Ising model on the hexagonal diamond lattice: how to share the energy among clusters

The infinite hexagonal diamond lattice has sites (1,0,−1), (0,0,0), (0,0,3), (1,0,4), repeated with periods (1,1,0), (−1,2,0) and (0,0,8), with metric R² = 8x² + 8xy + 8y² + z². Each site has a spin σ = ±1, and H = Σ J σᵢσⱼ − Σ h σᵢ, counting each pair once, with couplings labelled by symmetry class.

class | R² | example | pairs per site
1 | 9 | (1,0,−1) to (0,0,0), Δz = ±1 | 3/2
1′ | 9 | (0,0,0) to (0,0,3), Δz = ±3 | 1/2

Bound the ground-state energy per site, E₀, for (J₁, J₁′, h) = (3, −1, 2), (3, 2, 8) and (−3, 1, 1).

With spatial averages M = ⟨σ⟩ and C = ⟨σᵢσⱼ⟩, the energy per site is E = (3/2)J₁C₁ + (1/2)J₁′C₁′ − hM. If a cluster's energy ε averages to E over its symmetry images, then E₀ ≥ min ε. Equal shares divide each coefficient by the number of such terms in the cluster. Optimized shares, from a linear program, move weight between terms that are congruent under the lattice's symmetries. Consistent marginals also allow differences of congruent products that are not in H, which average to zero too. Every bound is checked exactly on all states. The clusters need not be nested, and a site's letter also stands for its value.

sites | cluster | terms in M, C₁, C₁′ | states up to symmetry
5 | a (1,0,−4), b (1,0,−1), c (2,−1,0), d (0,0,0), e (1,1,0) | 5, 3, 1 | 16
8 | a (1,0,−1), b (2,−1,0), c (0,0,0), d (1,1,0), e (2,−1,3), f (0,0,3), g (1,1,3), k (1,0,4) | 8, 6, 3 | 46
12 | a (1,0,−1), b (−1,1,−1), c (0,2,−1), d (0,0,0), e (1,1,0), f (−1,2,0), g (0,0,3), k (1,1,3), l (−1,2,3), m (1,0,4), o (−1,1,4), p (0,2,4) | 12, 12, 3 | 430

The 5-site cluster can be checked by hand. The table below lists its states up to symmetry, with their sums of the terms in M, C₁, C₁′, and their energies.
For (3, −1, 2), equal shares for (M, C₁, C₁′) are (−2/5, 3/2, −1/2), which gives ε₁ ≥ −27/5. Adding (1/15)(c + d + e) − (1/10)b − (1/10)a, which averages to 0, gives ε₁′ ≥ −5.
For (3, 2, 8), equal shares are (−8/5, 3/2, 1), which gives ε₂ ≥ −103/10. Adding (3/5)(c + d + e) − (12/5)b + (3/5)a, which averages to 0, gives ε₂′ ≥ −11/2.
For (−3, 1, 1), equal shares are (−1/5, −3/2, 1/2), which gives ε₃ ≥ −28/5. Adding (1/10)(c + d + e) − (3/10)a, which averages to 0, gives ε₃′ ≥ −5.

abcde | sums of its terms | 10ε₁ | 3ε₁′ | 10ε₂ | 2ε₂′ | 10ε₃ | 5ε₃′
+++++ | 5, 3, 1 | 20 | 6 | −25 | −5 | −50 | −25
++++− | 3, 1, 1 | −2 | −1 | −23 | −7 | −16 | −9
+++−− | 1, −1, 1 | −24 | −8 | −21 | −9 | 18 | 7
++−−− | −1, −3, 1 | −46 | −15 | −19 | −11 | 52 | 23
+−+++ | 3, −3, −1 | −52 | −15 | −103 | −11 | 34 | 17
+−++− | 1, −1, −1 | −14 | −4 | −41 | −1 | 8 | 3
+−+−− | −1, 1, −1 | 24 | 7 | 21 | 9 | −18 | −11
+−−−− | −3, 3, −1 | 62 | 18 | 83 | 19 | −44 | −25
−++++ | 3, 3, −1 | 38 | 12 | −13 | −5 | −56 | −25
−+++− | 1, 1, −1 | 16 | 5 | −11 | −7 | −22 | −9
−++−− | −1, −1, −1 | −6 | −2 | −9 | −9 | 12 | 7
−+−−− | −3, −3, −1 | −28 | −9 | −7 | −11 | 46 | 23
−−+++ | 1, −3, 1 | −54 | −15 | −51 | −3 | 48 | 27
−−++− | −1, −1, 1 | −16 | −4 | 11 | 7 | 22 | 13
−−+−− | −3, 1, 1 | 22 | 7 | 73 | 17 | −4 | −1
−−−−− | −5, 3, 1 | 60 | 18 | 135 | 27 | −30 | −15

For (3, −1, 2), take σ = −1 only where x − y ≡ 1 mod 3 (4-site cell). Its moments (M, C₁, C₁′) are (0, −1, 1), so E₀ ≤ −5. The table gives a lowest state of each cluster under equal shares, and its lower bounds. Gaps, in brackets, are relative to the ordering energy (a uniformly random configuration’s energy minus this one’s), 5. Consistent marginals gain nothing over optimized shares on these clusters. An entry “same” repeats the bound to its left.

sites | lowest state | equal | optimized
5 | −−+++ | −27/5 (8.0%) | −5
8 | −++++++− | −6 (20%) | −5
12 | +++−−−−−−+++ | −5 | same

So E₀ = −5. On 5 sites equal shares pick −−+++, which, averaged over the cluster's symmetries, gives ⟨a⟩ = −1 but ⟨c⟩ = 1, although these are congruent.

For (3, 2, 8), take σ = −1 only where z ≡ 0 mod 2 (4-site cell). Its moments are (0, −1, −1), so E₀ ≤ −11/2. Gaps, in brackets, are relative to the ordering energy, 11/2. Consistent marginals gain nothing over optimized shares on these clusters.

sites | lowest state | equal | optimized
5 | +−+++ | −103/10 (87%) | −11/2
8 | −++++++− | −15/2 (36%) | −11/2
12 | +++−−−+++−−− | −11/2 | same

So E₀ = −11/2. On 5 sites equal shares pick +−+++, which gives ⟨b⟩ = −1 but ⟨c⟩ = 1.

For (−3, 1, 1), take σ = −1 only where 2x − 2y + 3z ≡ 0, 5 mod 6 (4-site cell). Its moments are (0, 1, −1), so E₀ ≤ −5. Gaps, in brackets, are relative to the ordering energy, 5. Consistent marginals gain nothing over optimized shares on these clusters.

sites | lowest state | equal | optimized
5 | −++++ | −28/5 (12%) | −5
8 | ++++++++ | −5 | same
12 | ++++++++++++ | −5 | same

So E₀ = −5.

The linear programs for the two largest clusters took 0.05 s on 8 sites and 0.1 s on 12 sites.